One electron in H₄³⁺, with neighbouring nuclei 0.5 bohr apart

Nuclei of charges 1, 1, 1 and 1 are fixed with the last three 0.5 bohr from the first, along perpendicular axes. In atomic units and in the continuum, an electron has h = −∇²/2 − Σ Zₖ/rₖ. Bound its lowest level E.

Final and intermediate bounds are rounded outwards (lower ones down, upper ones up), with their coefficients and those of P rounded in the safe direction and distances between nuclei down. Gaps come from the printed bounds.

1. The united atom. With kinetic shares 1/4, 1/4, 1/4, 1/4, h is an average of atoms of charge 4, so E ≥ −4²/2 = −8.

2. One function on each nucleus. With K = (κ² − ∇²)/2, each 1/rₖ is K/κ on e^(−κrₖ) and at most K/(2κ) on its K-orthogonal complement (Coulomb Sturmians). In K's inner product their normalized overlap is S = (1 + κd)e^(−κd) at distance d. So h's nth level is at least −κ²/2 if Σ Zₖ + λₙ ≤ 2κ, where λₙ is the nth largest eigenvalue of SₖₗZₗ.
At κ = 3.17, S is at most 0.5298 (d = 0.5) and 0.3446 (d = 0.5√2), and λ₁ is at most the largest row sum with the weights 1, 0.83, 0.83, 0.83:
nucleus 1: 1 + 2.49·0.5298 ≤ 2.320
nuclei 2, 3 and 4: 1 + (0.5298 + 1.66·0.3446)/0.83 ≤ 2.328
As 4 + 2.328 ≤ 2·3.17, E ≥ −3.17²/2 ≥ −5.025.

3. Sharing between pairs of nuclei. Take a charge 1/3 from each end of 1–2, 1–3, 1–4 and a charge 1/3 from each end of 2–3, 2–4, 3–4, and share the kinetic energy in proportion to charge. That makes h an average of diatomics h′ with charges 2 and 2. Rounding a length down only lowers the lowest level of h′ (Lieb and Simon). Let R be a diatomic's length, and r₁ and r₂ the distances to its ends. Put ξ = (r₁ + r₂)/R, η = (r₂ − r₁)/R, x = η² and ψ = (ξ + c)^σ·e^(−pξ)P(x), with σ = 4R/(2p) − 1. Then h′ψ/ψ + 2p²/R² = (GP/P − f)/(2r₁r₂), where y = 1/(ξ + c),
f = σ[2pc + σ + 1 − 2(p(c² − 1) + cσ)y + (σ − 1)(c² − 1)y²] and GP = (1 − x)(p²P − 2P′ − 4xP″) + 4xP′.
By Barta's inequality, P > 0 and GP ≥ P·max f prove that h′ is at least −2p²/R². P comes from the power series, and a polynomial is nonnegative on [0, 1] if its coefficients' running sums are.
R = 0.5, p = 0.86: σ = 2/1.72 − 1 ≈ 0.16279, and c = 0.9 gives f ≤ 0.442 + 0.006y + 0.026y² ≤ 0.453 for 0 < y ≤ 1/1.9. P = 1 + 0.14x has GP − 0.453P = 0.0066 + 0.140524x − 0.103544x², with running sums 0.0066, 0.147124, 0.04358. So h′ ≥ −2·0.86²/0.5² ≥ −5.917.
R = 0.707, p = 1.14: σ = 2.828/2.28 − 1 ≈ 0.24035, and c = 0.9 gives f ≤ 0.792 + 0.001y + 0.035y² ≤ 0.803 for 0 < y ≤ 1/1.9. P = 1 + 0.24x + 0.02x² has GP − 0.803P = 0.0166 + 0.019584x + 0.098028x² − 0.025992x³, with running sums 0.0166, 0.036184, 0.134212, 0.10822. So h′ ≥ −2·1.14²/0.707² ≥ −5.200.
Hence E ≥ −(1/2)·5.917 − (1/2)·5.200 ≥ −5.559.

4. A trial state. Put (1 + s)e^(−s) at the centre of charge, with s = 3.4r. Its kinetic energy is (3/14)·3.4², and its potential is 3.4·v(s), with v = 1/s − (1/s + 19/14 + 5s/7 + s²/7)e^(−2s).
Charge 1 at distance 0.5√(3/16): s ≤ 0.73613 and v ≥ 0.59709.
Charge 3 at distance 0.5√(11/16): s ≤ 1.4096 and v ≥ 0.50914.
So E ≤ (3/14)·3.4² − 3.4·(0.59709 + 3·0.50914) ≤ −4.746.

Result: −5.025 ≤ E ≤ −4.746. Relative to the trial state's total binding, 4.746, the gaps are 68.6% (united atom), 5.9% (Sturmians) and 17.1% (pairs of nuclei). A Gaussian basis gives −4.813 (uncertified), 0.212 above the lower bound and 0.067 below the upper. The nuclei repel by 3/0.5 + 3/(0.5√2) ≥ 10.242, so the total is at least 5.217, above the −1/2 of separated nuclei.

Second case. Nuclei of charges 1, 1, 1 and 1 are fixed with the last three 0.8 bohr from the first, along perpendicular axes.

1. The united atom. As in the last case.

2. One function on each nucleus.
At κ = 2.89, S is at most 0.3281 (d = 0.8) and 0.1624 (d = 0.8√2), and λ₁ is at most the largest row sum with the weights 1, 0.77, 0.77, 0.77:
nucleus 1: 1 + 2.31·0.3281 ≤ 1.758
nuclei 2, 3 and 4: 1 + (0.3281 + 1.54·0.1624)/0.77 ≤ 1.751
As 4 + 1.758 ≤ 2·2.89, E ≥ −2.89²/2 ≥ −4.177.

3. Sharing between pairs of nuclei. Take a charge 1/3 from each end of 1–2, 1–3, 1–4 and a charge 1/3 from each end of 2–3, 2–4, 3–4, and share the kinetic energy in proportion to charge. That makes h an average of diatomics h′ with charges 2 and 2. Rounding a length down only lowers the lowest level of h′ (Lieb and Simon).
R = 0.8, p = 1.25: σ = 3.2/2.5 − 1 = 0.28, and c = 0.9 gives f ≤ 0.989 − 0.008y + 0.039y² ≤ 0.996 for 0 < y ≤ 1/1.9. P = 1 + 0.283x + 0.024x² has GP − 0.996P = 0.0005 + 0.0078195x + 0.0514085x² − 0.0375x³, with running sums 0.0005, 0.0083195, 0.059728, 0.022228. So h′ ≥ −2·1.25²/0.8² ≥ −4.883.
R = 1.13, p = 1.64: σ = 4.52/3.28 − 1 ≈ 0.37805, and c = 0.9 gives f ≤ 1.637 − 0.021y + 0.045y² ≤ 1.639 for 0 < y ≤ 1/1.9. P = 1 + 0.52x + 0.08x² has GP − 1.639P = 0.0106 + 0.016712x + 0.285456x² − 0.215168x³, with running sums 0.0106, 0.027312, 0.312768, 0.0976. So h′ ≥ −2·1.64²/1.13² ≥ −4.213.
Hence E ≥ −(1/2)·4.883 − (1/2)·4.213 = −4.548.

4. A trial state. Put (3 + 3s + s²)e^(−s) at the centre of charge, with s = 3.4r. Its kinetic energy is (3/22)·3.4², and its potential is 3.4·v(s), with v = 1/s − (1/s + 148/99 + 98s/99 + 4s²/11 + 2s³/27 + 2s⁴/297)e^(−2s).
Charge 1 at distance 0.8√(3/16): s ≤ 1.1778 and v ≥ 0.45562.
Charge 3 at distance 0.8√(11/16): s ≤ 2.2554 and v ≥ 0.36596.
So E ≤ (3/22)·3.4² − 3.4·(0.45562 + 3·0.36596) ≤ −3.705.

Result: −4.177 ≤ E ≤ −3.705. Relative to the trial state's total binding, 3.705, the gaps are 116% (united atom), 12.7% (Sturmians) and 22.8% (pairs of nuclei). A Gaussian basis gives −3.781 (uncertified). The nuclei repel by 3/0.8 + 3/(0.8√2) ≥ 6.401, so the total is at least 2.224, above the −1/2 of separated nuclei.

Third case. Nuclei of charges 1, 1, 1 and 1 are fixed with the last three 1.2 bohr from the first, along perpendicular axes.

1. The united atom. As in the last case.

2. One function on each nucleus.
At κ = 2.68, S is at most 0.1692 (d = 1.2) and 0.0588 (d = 1.2√2), and λ₁ is at most the largest row sum with the weights 1, 0.7, 0.7, 0.7:
nucleus 1: 1 + 2.1·0.1692 ≤ 1.356
nuclei 2, 3 and 4: 1 + (0.1692 + 1.4·0.0588)/0.7 ≤ 1.360
As 4 + 1.360 ≤ 2·2.68, E ≥ −2.68²/2 ≥ −3.592.

3. Sharing between pairs of nuclei. Take a charge 1/3 from each end of 1–2, 1–3, 1–4 and a charge 1/3 from each end of 2–3, 2–4, 3–4, and share the kinetic energy in proportion to charge. That makes h an average of diatomics h′ with charges 2 and 2. Rounding a length down only lowers the lowest level of h′ (Lieb and Simon).
R = 1.2, p = 1.72: σ = 4.8/3.44 − 1 ≈ 0.39535, and c = 0.9 gives f ≤ 1.776 − 0.022y + 0.046y² ≤ 1.778 for 0 < y ≤ 1/1.9. P = 1 + 0.59x + 0.1x² has GP − 1.778P = 0.0004 + 0.078036x + 0.372584x² − 0.29584x³, with running sums 0.0004, 0.078436, 0.45102, 0.15518. So h′ ≥ −2·1.72²/1.2² ≥ −4.109.
R = 1.69, p = 2.22: σ = 6.76/4.44 − 1 ≈ 0.52252, and c = 0.89 gives f ≤ 2.861 − 0.003y + 0.052y² ≤ 2.874 for 0 < y ≤ 1/1.89. P = 1 + 1.027x + 0.278x² + 0.035x³ has GP − 2.874P = 0.0004 + 0.0074688x + 0.0196564x² + 0.1718088x³ − 0.172494x⁴, with running sums 0.0004, 0.0078688, 0.0275252, 0.199334, 0.02684. So h′ ≥ −2·2.22²/1.69² ≥ −3.452.
Hence E ≥ −(1/2)·4.109 − (1/2)·3.452 ≥ −3.781.

4. A trial state. Put (3 + 3s + s²)e^(−s) at the centre of charge, with s = 2.6r. Its kinetic energy is (3/22)·2.6², and its potential is 2.6·v(s), with v = 1/s − (1/s + 148/99 + 98s/99 + 4s²/11 + 2s³/27 + 2s⁴/297)e^(−2s).
Charge 1 at distance 1.2√(3/16): s ≤ 1.3510 and v ≥ 0.44230.
Charge 3 at distance 1.2√(11/16): s ≤ 2.5870 and v ≥ 0.33864.
So E ≤ (3/22)·2.6² − 2.6·(0.44230 + 3·0.33864) ≤ −2.869.

Result: −3.592 ≤ E ≤ −2.869. Relative to the trial state's total binding, 2.869, the gaps are 179% (united atom), 25.2% (Sturmians) and 31.8% (pairs of nuclei). A Gaussian basis gives −2.962 (uncertified). The nuclei repel by 3/1.2 + 3/(1.2√2) ≥ 4.267, so the total is at least 0.675, above the −1/2 of separated nuclei.